Handy–Bessis bounds for the potential x² − 6x on −1 < x < 1

A particle is held in −1 < x < 1 by hard walls, where ψ = 0. It has H = p² + V, with V = x² − 6x and ħ = 2m = 1. Bound the lowest level, E₀.

Bounds, including derived ones, are rounded outwards (lower ones down, upper ones up). Widths come from the printed numbers.

The lowest state has no node, so μₜ = ∫xᵗψ dx are the moments of a positive measure. For a test function h, (H − E)h = R with
  R = −h″ + (x² − 6x − E)h.
At E = E₀, ∫Rψ dx = −σ₋h(−1) − σ₊h(1), where σ₋ = |ψ′| at x = −1 and σ₊ = |ψ′| at x = 1. Taking h = xᵗ gives
  μₜ₊₂ − 6μₜ₊₁ − Eμₜ − t(t − 1)μₜ₋₂ + σ₋·(−1)ᵗ + σ₊ = 0
With μ₀ = 1, in terms of E, μ₁, μ₂ and μ₃,
  σ₊ = 0.5E + 3μ₁ + 0.5Eμ₁ + 2.5μ₂ − 0.5μ₃
  σ₋ = 0.5E + 3μ₁ − 0.5Eμ₁ − 3.5μ₂ + 0.5μ₃
  μ₄ = 2 − E − 6μ₁ + μ₂ + Eμ₂ + 6μ₃
  μ₅ = 12 − 6E − 30μ₁ − Eμ₁ + 6Eμ₂ + 37μ₃ + Eμ₃

Their Hankel matrix must be positive, also when weighted by 1 − x². For instance,
  μ₂μ₄ − μ₃² = 2μ₂ − Eμ₂ − 6μ₁μ₂ + μ₂² + Eμ₂² + 6μ₂μ₃ − μ₃² ≥ 0
Where that fails, some h has R > 0 and is not negative at a wall, which the integral above forbids at E₀. At E = −1,
  h = −x² + 1.1
  h″ = −2
  R = −x⁴ + 6x³ + 0.1x² − 6.6x + 3.1
R is positive for −1 < x < 1, with minimum 0.32 at x ≈ 0.648. As h > 0 too, the local energy E + R/h exceeds E, and E₀ > −1 (Barta).
At E = 1.86,
  h = x⁶ + 20x⁵ − 57x³ − 46.7x² + 37x + 45.71
  h″ = 30x⁴ + 400x³ − 342x − 93.4
  R = x⁸ + 14x⁷ − 121.86x⁶ − 94.2x⁵ + 265.3x⁴ + 23.22x³ − 89.428x² − 1.08x + 8.3794
R is positive for −1 < x < 1, with minimum 0.066 at x ≈ 0.462. Also h > 0, so E₀ > 1.86.
At E = 5,
  h = −x⁴ + x³ + 2x² − x − 0.95
  h″ = −12x² + 6x + 4
  R = −x⁶ + 7x⁵ + x⁴ − 18x³ + 7.05x² + 4.7x + 0.75
R is positive for −1 < x < 1, with minimum 0.23 at x ≈ −0.193. Here h(−1) = 0.05 and h(1) = 0.05, and h changes sign at x ≈ −0.584 and 0.975. Kept only where h < 0, so that hR < 0, the test function is a trial state of energy below E, so E₀ < 5.
At E = 2.1,
  h = −x⁶ − 3x⁵ + 0.7x⁴ + 9x³ + 7.4x² − 6x − 7.09
  h″ = −30x⁴ − 60x³ + 8.4x² + 54x + 14.8
  R = −x⁸ + 3x⁷ + 20.8x⁶ + 11.1x⁵ − 18.07x⁴ − 9.3x³ + 4.97x² + 1.14x + 0.089
R is positive for −1 < x < 1, with minimum 0.032 at x ≈ −0.0957. Here h(−1) = 0.01 and h(1) = 0.01, and h changes sign just inside the walls, so E₀ < 2.1.
The table has the best bounds found as more moments are used, each with an exactly checked h. Diagonalization guides the search for E. The interval's width is relative to the first excitation energy, E₁ − E₀ ≈ 8.28.

moments up to | matrix size | E₀ | width | seconds
x² | 2 | ≥ −5.1 | — | 0.03
x⁴ | 3 | ≥ −0.2 | — | 0.04
x⁶ | 4 | [1.0, 4.0] | 0.36 | 0.05
x⁸ | 5 | [1.90, 2.08] | 0.022 | 0.06
x¹⁰ | 6 | [2.0102, 2.0154] | 6.3×10⁻⁴ | 0.07
x¹² | 7 | [2.01171, 2.01258] | 1.1×10⁻⁴ | 0.08
x¹⁴ | 8 | [2.012152, 2.012190] | 4.6×10⁻⁶ | 0.1
x¹⁶ | 9 | [2.01217111, 2.01217202] | 1.1×10⁻⁷ | 0.1

With moments up to x⁸: without the matrix weighted by 1 − x², only E₀ ≥ 0.4 is found.

E₀ is concave in the coefficient of x² in V, with slope ⟨x²⟩. The same method gives E₀ ≥ 1.9674423 at 0.7 and E₀ ≥ 2.0566106 at 1.3. The chords to E₀ ≤ 2.01217202 at 1 put ⟨x²⟩ in [0.14812, 0.14910], and diagonalization gives 0.14861.

Let E* be the lowest level for V = x² − 3x. With test functions h,
  R = −h″ + (x² − 3x − E)h
  μₜ₊₂ − 3μₜ₊₁ − Eμₜ − t(t − 1)μₜ₋₂ + σ₋·(−1)ᵗ + σ₊ = 0
  σ₊ = 0.5E + 1.5μ₁ + 0.5Eμ₁ + μ₂ − 0.5μ₃
  σ₋ = 0.5E + 1.5μ₁ − 0.5Eμ₁ − 2μ₂ + 0.5μ₃
  μ₄ = 2 − E − 3μ₁ + μ₂ + Eμ₂ + 3μ₃
At E = 2.36,
  h = −x⁶ + 40x⁵ + 40x⁴ − 129x³ − 241x² + 89x + 202.06
  h″ = −30x⁴ + 800x³ + 480x² − 774x − 482
  R = −x⁸ + 43x⁷ − 77.64x⁶ − 343.4x⁵ + 81.6x⁴ + 316.44x³ + 23.82x² − 42.22x + 5.1384
R is positive for −1 < x < 1, with minimum 0.16 at x ≈ 0.187. Also h > 0, so E* > 2.36.
At E = 2.53,
  h = −x⁶ − 300x⁵ − 340x⁴ + 900x³ + 1700x² − 600x − 1357
  h″ = −30x⁴ − 6000x³ − 4080x² + 5400x + 3400
  R = −x⁸ − 297x⁷ + 562.53x⁶ + 2679x⁵ − 109.8x⁴ − 1977x³ + 222x² + 189x + 33.21
R is positive for −1 < x < 1, with minimum 10 at x ≈ 0.575. Here h(−1) = 2 and h(1) = 2, and h changes sign just inside the walls, so E* < 2.53.
Moments up to x¹⁶ put E* in [2.44639814, 2.44639822], and E* − E₀ in [0.43422612, 0.43422711].